An exotic atom with one τ⁻, two p̄ and one π⁻ around a charge 4

One τ⁻, two p̄ and one π⁻, with masses rounded to 13, 6.7 and 1, move in the continuum around a fixed point charge, with Coulomb forces alone: H = Σ (pᵢ²/(2mᵢ) − 4/rᵢ) + Σ 1/rᵢⱼ. The p̄ are spin-½ fermions. Bound the lowest energy E.

Final and intermediate bounds are rounded outwards (lower ones down, upper ones up). Gaps come from the printed bounds.

1. No repulsion. The 1s orbitals have exponents 52, 26.8 and 4 and energies −104, −53.6 and −8, so E ≥ −104 − 2·53.6 − 8 = −219.2.

2. Pair projections. By Cauchy–Schwarz, 1/rᵢⱼ is at least 1/⟨rᵢⱼ⟩ times the projector on both being in 1s. For 1s exponents a and b, ⟨r⟩ = 3/(2a) + 3/(2b) − (3a² + 7ab + 3b²)/(2(a + b)³). With lengths in units of 1/4:
τ⁻p̄: ⟨r⟩ = 3/26 + 3/13.4 − (3·13² + 7·13·6.7 + 3·6.7²)/(2·19.7³) ≤ 0.2575, and 4/0.2575 ≥ 15.533
τ⁻π⁻: ⟨r⟩ = 3/26 + 3/2 − (3·13² + 7·13 + 3·1²)/(2·14³) ≤ 1.506, and 4/1.506 ≥ 2.656
p̄p̄: ⟨r⟩ = 35/(16·6.7) ≤ 0.3265, and 4/0.3265 ≥ 12.251
p̄π⁻: ⟨r⟩ = 3/13.4 + 3/2 − (3·6.7² + 7·6.7 + 3·1²)/(2·7.7³) ≤ 1.522, and 4/1.522 ≥ 2.628
Leaving 1s costs at least 78 for τ⁻, 40.2 for p̄ and 6 for π⁻. The projectors commute, so it's enough to list the extra energy by how many of each species stay in 1s:
(1, 2, 1): 2·15.533 + 2.656 + 12.251 + 2·2.628 = 51.229
(1, 2, 0): 6 + 2·15.533 + 12.251 = 49.317
(1, 1, 1): 40.2 + 15.533 + 2.656 + 2.628 = 61.017
(1, 1, 0): 40.2 + 6 + 15.533 = 61.733
(0, 2, 1): 78 + 12.251 + 2·2.628 = 95.507
In all other cases the excitations alone cost more than the first row. The least is at (1, 2, 0), so E ≥ −219.2 + 49.317 ≥ −169.89.

3. A trial state. The orbital e^(−ar) has ⟨p²⟩ = a² and ⟨1/r⟩ = a, and repels e^(−br) by ab(a² + 3ab + b²)/(a + b)³. Use e^(−50r) for τ⁻, e^(−20r) for p̄ and e^(−r) for π⁻, with opposite spins for the two p̄.
τ⁻: 50²/26 − 4·50 ≤ −103.84
p̄: 20²/13.4 − 4·20 ≤ −50.14
π⁻: 1²/2 − 4 = −3.5
τ⁻p̄: ⟨1/r⟩ = 50·20·(50² + 3·50·20 + 20²)/70³ ≤ 17.202
τ⁻π⁻: ⟨1/r⟩ = 50·(50² + 3·50 + 1²)/51³ ≤ 1.000
p̄p̄: ⟨1/r⟩ = 5·20/8 = 12.5
p̄π⁻: ⟨1/r⟩ = 20·(20² + 3·20 + 1²)/21³ ≤ 0.996
E ≤ −103.84 − 2·50.14 − 3.5 + 2·17.202 + 1.000 + 12.5 + 2·0.996 ≤ −157.72.

Result: −169.89 ≤ E ≤ −157.72. The gap is 19.8% of the trial energy's rise above step 1, 61.48. The trial orbitals correspond to charges of about 3.85 for τ⁻, 2.99 for p̄ and 1.00 for π⁻. Step 2 is limited by the escape of one π⁻ from 1s, which saves 1.912 against (1, 2, 1).

Second case. One τ⁻, two p̄ and one π⁻, with masses rounded to 13, 6.7 and 1, move in the continuum around a fixed point charge, with Coulomb forces alone: H = Σ (pᵢ²/(2mᵢ) − 5/rᵢ) + Σ 1/rᵢⱼ.

1. No repulsion. The 1s orbitals have exponents 65, 67/2 and 5 and energies −325/2, −335/4 and −25/2, so E ≥ −325/2 − 2·(335/4) − 25/2 = −342.5.

2. Pair projections. With lengths in units of 1/5:
τ⁻p̄: ⟨r⟩ = 3/26 + 3/13.4 − (3·13² + 7·13·6.7 + 3·6.7²)/(2·19.7³) ≤ 0.2575, and 5/0.2575 ≥ 19.417
τ⁻π⁻: ⟨r⟩ = 3/26 + 3/2 − (3·13² + 7·13 + 3·1²)/(2·14³) ≤ 1.506, and 5/1.506 ≥ 3.320
p̄p̄: ⟨r⟩ = 35/(16·6.7) ≤ 0.3265, and 5/0.3265 ≥ 15.313
p̄π⁻: ⟨r⟩ = 3/13.4 + 3/2 − (3·6.7² + 7·6.7 + 3·1²)/(2·7.7³) ≤ 1.522, and 5/1.522 ≥ 3.285
Leaving 1s costs at least 121.87 for τ⁻, 62.81 for p̄ and 9.37 for π⁻.
(1, 2, 1): 2·19.417 + 3.320 + 15.313 + 2·3.285 = 64.037
(1, 2, 0): 9.37 + 2·19.417 + 15.313 = 63.517
(1, 1, 1): 62.81 + 19.417 + 3.320 + 3.285 = 88.832
(0, 2, 1): 121.87 + 15.313 + 2·3.285 = 143.753
In all other cases the excitations alone cost more than the first row. The least is at (1, 2, 0), so E ≥ −685/2 + 63.517 ≥ −278.99.

3. A trial state. Use e^(−63r) for τ⁻, e^(−27r) for p̄ and e^(−2r) for π⁻, with opposite spins for the two p̄.
τ⁻: 63²/26 − 5·63 ≤ −162.34
p̄: 27²/13.4 − 5·27 ≤ −80.59
π⁻: 2²/2 − 5·2 = −8
τ⁻p̄: ⟨1/r⟩ = 63·27·(63² + 3·63·27 + 27²)/90³ = 22.869
τ⁻π⁻: ⟨1/r⟩ = 63·2·(63² + 3·63·2 + 2²)/65³ ≤ 1.997
p̄p̄: ⟨1/r⟩ = 5·27/8 = 16.875
p̄π⁻: ⟨1/r⟩ = 27·2·(27² + 3·27·2 + 2²)/29³ ≤ 1.982
E ≤ −162.34 − 2·80.59 − 8 + 2·22.869 + 1.997 + 16.875 + 2·1.982 ≤ −262.94.

Result: −278.99 ≤ E ≤ −262.94. The gap is 20.2% of the trial energy's rise above step 1, 79.56. The trial orbitals correspond to charges of about 4.85 for τ⁻, 4.03 for p̄ and 2.00 for π⁻. Step 2 is limited by the escape of one π⁻ from 1s, which saves 0.52 against (1, 2, 1).

Third case. One τ⁻, two p̄ and one π⁻, with masses rounded to 13, 6.7 and 1, move in the continuum around a fixed point charge, with Coulomb forces alone: H = Σ (pᵢ²/(2mᵢ) − 12/rᵢ) + Σ 1/rᵢⱼ.

1. No repulsion. The 1s orbitals have exponents 156, 80.4 and 12 and energies −936, −482.4 and −72, so E ≥ −936 − 2·482.4 − 72 = −1972.8.

2. Pair projections. With lengths in units of 1/12:
τ⁻p̄: ⟨r⟩ = 3/26 + 3/13.4 − (3·13² + 7·13·6.7 + 3·6.7²)/(2·19.7³) ≤ 0.2575, and 12/0.2575 ≥ 46.60
τ⁻π⁻: ⟨r⟩ = 3/26 + 3/2 − (3·13² + 7·13 + 3·1²)/(2·14³) ≤ 1.506, and 12/1.506 ≥ 7.96
p̄p̄: ⟨r⟩ = 35/(16·6.7) ≤ 0.3265, and 12/0.3265 ≥ 36.75
p̄π⁻: ⟨r⟩ = 3/13.4 + 3/2 − (3·6.7² + 7·6.7 + 3·1²)/(2·7.7³) ≤ 1.522, and 12/1.522 ≥ 7.88
Leaving 1s costs at least 702 for τ⁻, 361.8 for p̄ and 54 for π⁻.
(1, 2, 1): 2·46.60 + 7.96 + 36.75 + 2·7.88 = 153.67
(1, 2, 0): 54 + 2·46.60 + 36.75 = 183.95
(1, 1, 1): 361.8 + 46.60 + 7.96 + 7.88 = 424.24
(0, 2, 1): 702 + 36.75 + 2·7.88 = 754.51
In all other cases the excitations alone cost more than the first row. The least is at (1, 2, 1), so E ≥ −1972.8 + 153.67 ≥ −1819.2.

3. A trial state. Use e^(−153r) for τ⁻, e^(−74r) for p̄ and e^(−9r) for π⁻, with opposite spins for the two p̄.
τ⁻: 153²/26 − 12·153 ≤ −935.6
p̄: 74²/13.4 − 12·74 ≤ −479.3
π⁻: 9²/2 − 12·9 = −67.5
τ⁻p̄: ⟨1/r⟩ = 153·74·(153² + 3·153·74 + 74²)/227³ ≤ 60.84
τ⁻π⁻: ⟨1/r⟩ = 153·9·(153² + 3·153·9 + 9²)/162³ ≤ 8.95
p̄p̄: ⟨1/r⟩ = 5·74/8 = 46.25
p̄π⁻: ⟨1/r⟩ = 74·9·(74² + 3·74·9 + 9²)/83³ ≤ 8.80
E ≤ −935.6 − 2·479.3 − 67.5 + 2·60.84 + 8.95 + 46.25 + 2·8.80 ≤ −1767.2.

Result: −1819.2 ≤ E ≤ −1767.2. The gap is 25.3% of the trial energy's rise above step 1, 205.6. The trial orbitals correspond to charges of about 11.8 for τ⁻, 11.0 for p̄ and 9.00 for π⁻.